Three different atoms in a one-dimensional trap

Atoms A, B and C of masses 2, 1 and 3 move on a continuous line, each in a harmonic trap with ħ = ω = 1. Pairs repel by gδ(x − x′), with g(AB) = 10, g(AC) = 0.5 and g(BC) = 0.5. E is the third level of odd parity of the internal motion, without the centre of mass's ½.

Bounds are rounded outwards (lower ones down, upper ones up). Gaps come from the printed numbers.

In mass-scaled coordinates this is a plane oscillator, where a pair of reduced mass μ makes a δ line of strength γ = g√μ: 10√(2/3) = 8.1650 for AB, 0.5√(6/5) = 0.54772 for AC and 0.5√(3/4) = 0.43301 for BC. Each ordering fills a wedge of angle φ, with cos²φ = (2/3) × (6/5)/2² = 1/5 (63.43°) for BAC, cos²φ = (2/3) × (3/4)/1² = 1/2 (45.00°) for ABC and cos²φ = (6/5) × (3/4)/3² = 1/10 (71.57°) for ACB. Free levels are 2, 2, 4, 4, 4, 4, 6, 6, …, and hard cores on all three pairs give 1 + 180°/45.00° in ABC, so 4 ≤ E ≤ 5.

Weinstein weakens each line by letting it act on only n Hermite modes. With G their free resolvent, each negative eigenvalue of 1/γ + G(ε) is a level lifted above ε. One mode for each line lifts this level by less than 0.01.

Rayleigh–Ritz with polynomials in each wedge's polar coordinates gives upper bounds. Gaps are relative to the shift from 4, about 0.0848.
n | trial functions | lower | upper | gap | time
1 | hard cores | 4.00 | 5.00 | 1179% | 0.13 s
2 | 18 | 4.08 | 4.23 | 177% | 0.13 s
4 | 60 | 4.084777 | 4.084841 | 0.075% | 0.14 s
8 | 126 | 4.08478313 | 4.08478392 | 0.00093% | 0.21 s
So 4.08478313 ≤ E ≤ 4.08478392. Eight modes give 4.026 without AB (whose trial ⟨V⟩ is 0.005), 4.059 without AC (whose trial ⟨V⟩ is 0.007) and 4.005 without BC (whose trial ⟨V⟩ is 0.080).

The same methods enclose the other low levels of this symmetry.
level | free | bounds (lower at n = 8) | all cores hard
lowest | 2 | [2.315680, 2.315683] | 1 + 180°/71.57° ≈ 3.515 in ACB
second | 2 | [3.124004, 3.124041] | 1 + 180°/63.43° ≈ 3.838 in BAC
fourth | 4 | [4.276655, 4.276659] | 3 + 180°/71.57° ≈ 5.515 in ACB
fifth | 4 | [4.991294, 4.991295] | 3 + 180°/63.43° ≈ 5.838 in BAC
sixth | 4 | [5.07306, 5.07320] | 1 + 360°/71.57° ≈ 6.030 in ACB

Scaling all couplings:
g(AB), g(AC), g(BC) | lower at n = 16 | upper
1, 0.05, 0.05 | 4.0077119 | 4.0077120
5, 0.25, 0.25 | 4.0403178 | 4.0403180
20, 1, 1 | 4.1818748 | 4.1818754
100, 5, 5 | 4.6721342 | 4.6721353